Barta and Temple with polynomials for a Coulomb-plus-quadratic potential in a ball

(a) A particle in the unit ball, with ψ = 0 on the boundary, has H = −∇² + V with V = 2/r + 8r² (ħ²/2m = 1). E₀ is its lowest energy with angular momentum ℓ = 1. Enclose E₀.
(b) As in (a), with V = 3/r + 8r².
(c) As in (a), with V = 6/r + 8r².

Bounds are rounded outwards (lower ones down, upper ones up), the second level without V is rounded down, and energy variances are rounded up. Gaps and percentages come from the rounded numbers as printed.

(a) Writing ψ = rYf(r), with Y a spherical harmonic, makes f a radial function in 5 dimensions, with ∇²f = f″ + 4f′/r and weight r⁴.

If f > 0 inside, Barta's inequality gives E₀ ≥ inf U, where U = Hf/f.

For f = (1 − r)(1 − 2r/3) = 1 − 5r/3 + 2r²/3, Hf = 26/(3r) − 10 + 4r/3 + 8r² − 40r³/3 + 16r⁴/3, and
  r(3 − 2r)(U − 73/3) = 26 − 77r + 146r²/3 + 24r³ − 16r⁴ = (r − 1/2)²[(1 − r)(8 + 16r) + 9/4] + (605/12)(r − 15/22)² ≥ 0
so E₀ ≥ 73/3 > 24.33.

For f = (1 − r)(1 − r²/2) = 1 − r − r²/2 + r³/2, Hf = 6/r + 3 − 10r + 9r² − 8r³ − 4r⁴ + 4r⁵, and
  r(2 − r²)(U − 25) = 12 − 32r − 2r² + 41r³ − 8r⁵ = r(r − 1/2)²[(1 − r)(16 + 8r) + 19] + 35(r − 163/280)² + 311/2240 ≥ 0
so E₀ ≥ 25.

Without V the second level of this sector is j² > 59, with j the second zero of the Bessel function of order 3/2. As
  r(V − 6) = 2 − 6r + 8r³ = (r − 1/2)²(8 + 8r) ≥ 0
H's second level is E₁ ≥ 59 + 6 = 65 = ρ. If E₁ ≥ ρ, then (H − E₀)(H − ρ) ≥ 0, so a state of mean energy η < ρ and variance σ² gives Temple's bounds η − σ²/(ρ − η) ≤ E₀ ≤ η.

For f = 1 − 3r/2 + r²/2, (H − 27)f = 8/r − 35 + 83r/2 − 11r²/2 − 12r³ + 4r⁴. Averaging over the normalized measure, ⟨rⁿ⟩ = 5/(n + 5). Then
  ‖f‖² = ⟨1 − 3r + 13r²/4 − 3r³/2 + r⁴/4⟩ = 1 − 5/2 + 65/28 − 15/16 + 5/36 = 23/1008
  (f, (H − 27)f) = ⟨8/r − 47 + 98r − 341r²/4 + 17r³ + 77r⁴/4 − 12r⁵ + 2r⁶⟩ = 10 − 47 + 245/3 − 1705/28 + 85/8 + 385/36 − 6 + 10/11 = 13/5544
  ‖(H − 27)f‖² = ⟨64/r² − 560/r + 1889 − 2993r + 7661r²/4 + 895r³/2 − 4983r⁴/4 + 464r⁵ + 100r⁶ − 96r⁷ + 16r⁸⟩ = 320/3 − 700 + 1889 − 14965/6 + 38305/28 + 4475/16 − 8305/12 + 232 + 500/11 − 40 + 80/13 = 35953/48048
so η = 27 + (13/5544)/(23/1008) = 6857/253 and σ² = (35953/48048)/(23/1008) − (26/253)² < 32.8. Thus E₀ ≥ 6857/253 − 32.8/(65 − 6857/253) > 26.23.

So 26.23 ≤ E₀ ≤ 27.11, a gap of 4.4% of the kinetic energy (20.2). Numerically (uncertified) E₀ ≈ 26.882. On the same scale the lower bounds 24.33, 25.00 and 26.23 miss it by 13%, 9.3% and 3.2%, and the upper by 1.1%.

(b) For f = (1 − r)(1 − 2r/3) = 1 − 5r/3 + 2r²/3, Hf = 29/(3r) − 35/3 + 2r + 8r² − 40r³/3 + 16r⁴/3, and
  r(3 − 2r)(U − 26) = 29 − 84r + 52r² + 24r³ − 16r⁴ = (r − 2/3)²[(1 − r)(40/3 + 16r) + 1736/45] + (484/45)(r − 49/66)² ≥ 0
so E₀ ≥ 26.

For f = (1 − r)(1 − r²/2) = 1 − r − r²/2 + r³/2, Hf = 7/r + 2 − 21r/2 + 19r²/2 − 8r³ − 4r⁴ + 4r⁵, and
  r(2 − r²)(U − 107/4) = 14 − 71r/2 − 3r² + 171r³/4 − 8r⁵ = r(r − 1/2)²[(1 − r)(16 + 8r) + 83/4] + (143/4)(r − 5/8)² + 9/256 ≥ 0
so E₀ ≥ 107/4 = 26.75.

As
  r(V − 54/7) = 3 − 54r/7 + 8r³ = 8r(r − 1/2)² + 8(r − 17/28)² + 5/98 ≥ 0
H's second level is E₁ ≥ 59 + 54/7 > 66 = ρ.

For f = 1 − 3r/2 + r²/2, (H − 29)f = 9/r − 77/2 + 45r − 13r²/2 − 12r³ + 4r⁴. Averaging over the normalized measure, ⟨rⁿ⟩ = 5/(n + 5). Then
  ‖f‖² = ⟨1 − 3r + 13r²/4 − 3r³/2 + r⁴/4⟩ = 1 − 5/2 + 65/28 − 15/16 + 5/36 = 23/1008
  (f, (H − 29)f) = ⟨9/r − 52 + 429r/4 − 373r²/4 + 81r³/4 + 75r⁴/4 − 12r⁵ + 2r⁶⟩ = 45/4 − 52 + 715/8 − 1865/28 + 405/32 + 125/12 − 6 + 10/11 = −1/7392
  ‖(H − 29)f‖² = ⟨81/r² − 693/r + 9169/4 − 3582r + 4619r²/2 + 411r³ − 5383r⁴/4 + 516r⁵ + 92r⁶ − 96r⁷ + 16r⁸⟩ = 135 − 3465/4 + 9169/4 − 2985 + 23095/14 + 2055/8 − 26915/36 + 258 + 460/11 − 40 + 80/13 = 61333/72072
so η = 29 + (−1/7392)/(23/1008) = 14671/506 and σ² = (61333/72072)/(23/1008) − (3/506)² < 37.3. Thus E₀ ≥ 14671/506 − 37.3/(66 − 14671/506) > 27.98.

So 27.98 ≤ E₀ ≤ 29.00, a gap of 5.0% of the kinetic energy (20.2). Numerically (uncertified) E₀ ≈ 28.725. On the same scale the lower bounds 26.00, 26.75 and 27.98 miss it by 13%, 9.8% and 3.7%, and the upper by 1.4%.

(c) For f = (1 − r)(1 − r/2) = 1 − 3r/2 + r²/2, Hf = 12/r − 14 + 3r + 8r² − 12r³ + 4r⁴, and
  r(2 − r)(1 − r)(U − 91/3) = 24 − 266r/3 + 97r² − 43r³/3 − 24r⁴ + 8r⁵ = (r − 2/3)²[8r(r − 5/6)² + (2471/48 − 371r/9)] + (1681/432)(r − 22/41)² ≥ 0
so E₀ ≥ 91/3 > 30.333.

For f = (1 − r)(1 + 2r − 2r²) = 1 + r − 4r² + 2r³, Hf = 2/r + 46 − 60r + 20r² + 8r³ − 32r⁴ + 16r⁵, and
  r(1 + 2r − 2r²)(U − 162/5) = 2 + 78r/5 − 384r²/5 + 364r³/5 + 16r⁴ − 16r⁵ = r(r − 11/20)²[(1 − r)(88/5 + 16r) + 1457/25] + (894/125)(r − 1/2)² + (53/250 − 2017r/10000) ≥ 0
so E₀ ≥ 162/5 = 32.4.

As
  r(V − 62/5) = 6 − 62r/5 + 8r³ = 8r(r − 2/3)² + (32/3)(r − 3/4)² + 2r/45 ≥ 0
H's second level is E₁ ≥ 59 + 62/5 > 71 = ρ.

For f = 1 + r − 4r² + 2r³, (H − 34)f = 2/r + 12 − 94r + 156r² − 60r³ − 32r⁴ + 16r⁵. Averaging over the normalized measure, ⟨rⁿ⟩ = 5/(n + 5). Then
  ‖f‖² = ⟨1 + 2r − 7r² − 4r³ + 20r⁴ − 16r⁵ + 4r⁶⟩ = 1 + 5/3 − 5 − 5/2 + 100/9 − 8 + 20/11 = 19/198
  (f, (H − 34)f) = ⟨2/r + 14 − 90r + 18r² + 496r³ − 904r⁴ + 536r⁵ + 24r⁶ − 128r⁷ + 32r⁸⟩ = 5/2 + 14 − 75 + 90/7 + 310 − 4520/9 + 268 + 120/11 − 160/3 + 160/13 = 331/18018
  ‖(H − 34)f‖² = ⟨4/r² + 48/r − 232 − 1632r + 12340r² − 30896r³ + 34912r⁴ − 12320r⁵ − 9392r⁶ + 8832r⁷ − 896r⁸ − 1024r⁹ + 256r¹⁰⟩ = 20/3 + 60 − 232 − 1360 + 61700/7 − 19310 + 174560/9 − 6160 − 46960/11 + 3680 − 4480/13 − 2560/7 + 256/3 = 3790/9009
so η = 34 + (331/18018)/(19/198) = 59117/1729 and σ² = (3790/9009)/(19/198) − (331/1729)² < 4.35. Thus E₀ ≥ 59117/1729 − 4.35/(71 − 59117/1729) > 34.073.

So 34.073 ≤ E₀ ≤ 34.192, a gap of 0.59% of the kinetic energy (20.3). Numerically (uncertified) E₀ ≈ 34.1487. On the same scale the lower bounds 30.333, 32.400 and 34.073 miss it by 19%, 8.6% and 0.37%, and the upper by 0.21%.